Bounds on the pair-binding energy of a 12-site piece of the triangular lattice in the attractive Hubbard model

The sites, with one orbital each, lie on a triangular grid:

           1
 2   3   4
   5       6   7   8
 9  10      11  12

The 16 nearest-neighbour bonds are 2–3–4, 6–7–8, 9–10, 11–12, 1–4, 2–5, 3–5, 4–6, 5–9, 5–10, 6–11, 7–11, 7–12 and 8–12. The Hamiltonian is H = −t Σ hᵢⱼ + U Σ nᵢ↑nᵢ↓, where hᵢⱼ = Σσ (c†ᵢσ cⱼσ + h.c.) hops along a bond. Here t = 1 and U = −4, so energies are in units of t.

E(N) is the lowest energy of this finite lattice model with N electrons and any spin. We bound Δ = E(14) + E(12) − 2E(13).

Bounds are rounded outwards (lower ones down, upper ones up). Differences and percentages come from the printed numbers.

The one-electron levels are −3.0047, −2.6377, −1.5914, −0.8794, −0.4402, 0.3616, 0.6906, 1, 1.2920, 1.5254, 1.5911 and 2.0927, so 13 free electrons leave an open shell, with one in the orbital at 0.6906. Site by site, the frontier orbital is (0.40, 0.47, −0.43, −0.28, 0.10, 0.21, 0.30, 0.14, −0.06, −0.06, −0.17, −0.40) at 0.6906.

energy | N = 12 | N = 13 | N = 14 | second difference
free electrons | −16.3836 | −15.6930 | −15.0024 | 0.0000
least interaction energy | −24 | −24 | −28 | −4
best determinant found (upper bounds) | −30.477 | −31.499 | −33.952 | −1.431
Lanczos vector (upper bounds) | −32.275 | −33.168 | −35.494 | −1.433

The Lanczos vectors have spins 0, 1/2 and 0. To prove Δ < 0, a lower bound on E(13) must exceed the mean of its neighbours' upper bounds, −33.8845. For each N we minimize ⟨H⟩ over moments for which ⟨A†B⟩ is a positive semidefinite matrix and ⟨A†(Σnᵢ − N)⟩ = 0, averaging over the symmetry (9↔10), and verify the dual solution in interval arithmetic. For N = 13 every multiplet has a member with total Sᶻ = ½, so that is fixed too. Rung 0 draws A and B from 1, cᵢσ, nᵢ, nᵢ↑nᵢ↓, cᵢ↑cᵢ↓ and the spins Sᵢ, and each later rung adds a family, all together with adjoints, spin-rotated images and i ↔ j.

rung | added | most moments | seconds | E(12) ≥ | E(13) ≥ | E(14) ≥ | Δ ≥ | Δ ≤
0 | – | 758 | 0.7 | −40.384 | −39.693 | −43.003 | −17.051 | 11.617
1 | nᵢ↓cᵢ↑ on the 12 sites | 1092 | 1.1 | −33.507 | −34.610 | −36.757 | −3.928 | 1.451
2 | c†ⱼ↓cᵢ↑cᵢ↓ on the 16 bonds | 2833 | 17 | −33.204 | −34.268 | −36.419 | −3.287 | 0.767

No rung decides the sign of Δ, which the trial states put at −1.433. The last brackets on the three energies are 0.929, 1.100 and 0.925 wide, which makes that on Δ 4.054 wide, or 283% of the trial states' |Δ|.

Rung 2 gives these bounds when it is told less about the sector. With only the mean number fixed, it admits an equal mixture of 12 and 14 electrons, so no list of operators could prove Δ < 0.

rung 2 with | E(12) ≥ | E(13) ≥ | E(14) ≥ | Δ ≥ | Δ ≤
no condition on Sᶻ | −33.204 | −34.861 | −36.419 | −3.287 | 1.953
only ⟨Σnᵢ⟩ = N | −33.205 | −34.861 | −36.419 | −3.288 | 1.953

These are some of the last rung's uncertified moments, with the symmetry-averaged trial states' in brackets.

moment | N = 12 | N = 13 | N = 14
⟨n₁⟩ | 1.558 (1.746) | 1.676 (1.863) | 1.805 (1.851)
⟨n₂⟩ | 1.005 (0.979) | 1.136 (1.202) | 1.269 (1.545)
⟨n₃⟩ | 0.976 (0.874) | 1.035 (1.027) | 1.096 (1.276)
⟨n₄⟩ | 1.052 (1.123) | 1.129 (1.149) | 1.171 (1.087)
⟨n₅⟩ | 0.810 (0.676) | 0.842 (0.695) | 0.826 (0.665)
⟨n₆⟩ | 1.121 (1.124) | 1.188 (1.304) | 1.250 (1.464)
⟨n₇⟩ | 0.658 (0.543) | 0.687 (0.543) | 0.714 (0.579)
Σ⟨nᵢ↑nᵢ↓⟩ | 4.850 (4.691) | 5.196 (4.960) | 5.969 (5.827)

Around other electron numbers, rung 2 gives:

N | E(N) ≥ | E(N) ≤ | Δ ≥ | trial Δ | Δ ≤
9 | −26.742 | −25.857 | – | – | –
10 | −29.475 | −28.727 | −0.028 | 1.832 | 3.328
11 | −30.740 | −29.765 | −3.149 | −1.472 | 0.478
12 | −33.204 | −32.275 | −0.458 | 1.617 | 3.475
13 | −34.268 | −33.168 | −3.287 | −1.433 | 0.767
14 | −36.419 | −35.494 | −0.632 | 1.632 | 3.482
15 | −37.352 | −36.188 | −3.325 | −1.630 | 0.698
16 | −39.282 | −38.512 | −0.413 | 1.784 | 3.324
17 | −40.085 | −39.052 | – | – | –